Bound states of a tree with four attractive vertices and three leads

The wires are AD, BC, BE, EG, EH, IK, KL of length 1; AB, EF, HI, IJ of length 2. Half-infinite leads start at A, C and E. A continuous ψ has the energy ∫ψ′² + Σαψ(vertex)², with α = −1 at H; α = −1/2 at G, J and K; α = 0 at A, B, E, I and L; α = 1 at D; α = 3 at C and F. Count the levels λ = −κ² below the continuum, and bound them.

Bounds on λ and κ are rounded outwards (lower ones down, upper ones up), and for the supersolution κ coth κℓ is rounded down and κ/sinh κℓ up. Percentages and factors come from the printed bounds, and are rounded up.

For given vertex values, named after the vertices, the least energy is approached with ψ linear on the wires and nearly constant on the leads:

3A²/2 + 5B²/2 + 4C² + 2D² + 7E²/2 + 7F²/2 + G²/2 + H²/2 + 2I² + 3K²/2 + L² − AB − 2AD − 2BC − 2BE − EF − 2EG − 2EH − HI − IJ − 2IK − 2KL
= 4(C − B/4)² + 2(D − A/2)² + (A − B/2)² + 2(B − E/2)² + (7/2)(F − E/7)² + (1/2)(G − 2E)² + (13/14)(E − 14H/13)² − (15/26)(H + 13I/15)² + (L − K)² + (1/2)(K − 2I)² + (13/30)(I − 15J/13)² − (15/26)J².

With two negative squares, there are exactly two negative levels.

Cutting every wire at its midpoint lowers all levels, and forcing ψ = 0 at a vertex's neighbours raises the lowest. Either way, each attractive vertex is left at the centre of a star, whose κ solves one equation.

vertex | cut star | pinned star
G | κ[tanh(κ/2)] = 1/2, κ ≤ 1.044 | unbound: Σ1/ℓ = 1 ≥ 1/2
H | κ[tanh(κ/2) + tanh(κ)] = 1, κ ≤ 0.888 | unbound: Σ1/ℓ = 3/2 ≥ 1
J | κ[tanh(κ)] = 1/2, κ ≤ 0.772 | unbound: Σ1/ℓ = 1/2 ≥ 1/2
K | κ[2 tanh(κ/2)] = 1/2, κ ≤ 0.723 | unbound: Σ1/ℓ = 2 ≥ 1/2

So λ₁ ≥ −1.09. No pinned star binds, though the network does.

For given vertex values, the least energy plus κ²∫ψ² is a quadratic form. Its matrix Q has the diagonal α + κ×(leads) + Σκ coth κℓ and the off-diagonals −κ/sinh κℓ. At κ = 0.54, (κ coth κℓ, κ/sinh κℓ) is (1.095, 0.954) for ℓ = 1; (0.680, 0.415) for ℓ = 2. Rounded down and applied to (2, 7, 2, 1, 17, 2, 28, 44, 43, 100, 48, 42), Q gives

A: 2.315×2 − 0.415×7 − 0.954×1 = 0.771
B: 2.870×7 − 0.415×2 − 0.954×(2 + 17) = 1.134
C: 4.635×2 − 0.954×7 = 2.592
D: 2.095×1 − 0.954×2 = 0.187
E: 4.505×17 − 0.954×(7 + 28 + 44) − 0.415×2 = 0.389
F: 3.680×2 − 0.415×17 = 0.305
G: 0.595×28 − 0.954×17 = 0.442
H: 0.775×44 − 0.954×17 − 0.415×43 = 0.037
I: 2.455×43 − 0.415×(44 + 100) − 0.954×48 = 0.013
J: 0.180×100 − 0.415×43 = 0.155
K: 1.690×48 − 0.954×(43 + 42) = 0.03
L: 1.095×42 − 0.954×48 = 0.198

Such a positive vector with no negative row (a supersolution) makes Q positive semidefinite, so λ₁ ≥ −0.2916. In general Q has one negative pivot for each level below −κ². Take the pivots from A to L.

At κ = 0.536 they are 2.31, 2.79, 4.30, 1.69, 4.14, 3.64, 0.372, 0.418, 2.04, 0.093, 0.836, 0.0064, and at 0.535 the negative one is L's −0.0047, so −0.2873 ≤ λ₁ ≤ −0.2862.
At κ = 0.277 they are 1.85, 2.48, 3.91, 1.47, 3.46, 3.48, 0.239, −0.056, 6.16, 0.013, 0.962, 0.012, and at 0.276 the negative ones are H's −0.058 and L's −0.066, so −0.07673 ≤ λ₂ ≤ −0.07617.

Against those upper bounds, κ² of the deepest cut stars overstates the binding energies by at most a factor of 3.9 and a factor of 11, and the supersolution, with κ set just above the numerical ground state's, overstates the first by at most 1.9%.

With R the inverse of the zero-energy form's matrix, changing one α by −1/Rᵥᵥ makes that form singular, and a level passes through zero.

vertex | α | Rᵥᵥ | the count becomes
A | 0 | 16/15 | 3 for α < −15/16 ≈ −0.938
B | 0 | 4/15 | 3 for α < −15/4
C | 3 | 4/15 | 3 for α < −3/4
D | 1 | 23/30 | 3 for α < −7/23 ≈ −0.304
E | 0 | −14/15 | 1 for α ≥ 15/14 ≈ 1.07
F | 3 | 4/15 | 3 for α < −3/4
G | −1/2 | −26/15 | 1 for α ≥ 1/13 ≈ 0.0769
H | −1 | −26/15 | 1 for α ≥ −11/26 ≈ −0.423
I | 0 | 0 | 2 for every α
J | −1/2 | −26/15 | 1 for α ≥ 1/13 ≈ 0.0769
K | −1/2 | 2 | 3 for α < −1
L | 0 | 3 | 3 for α < −1/3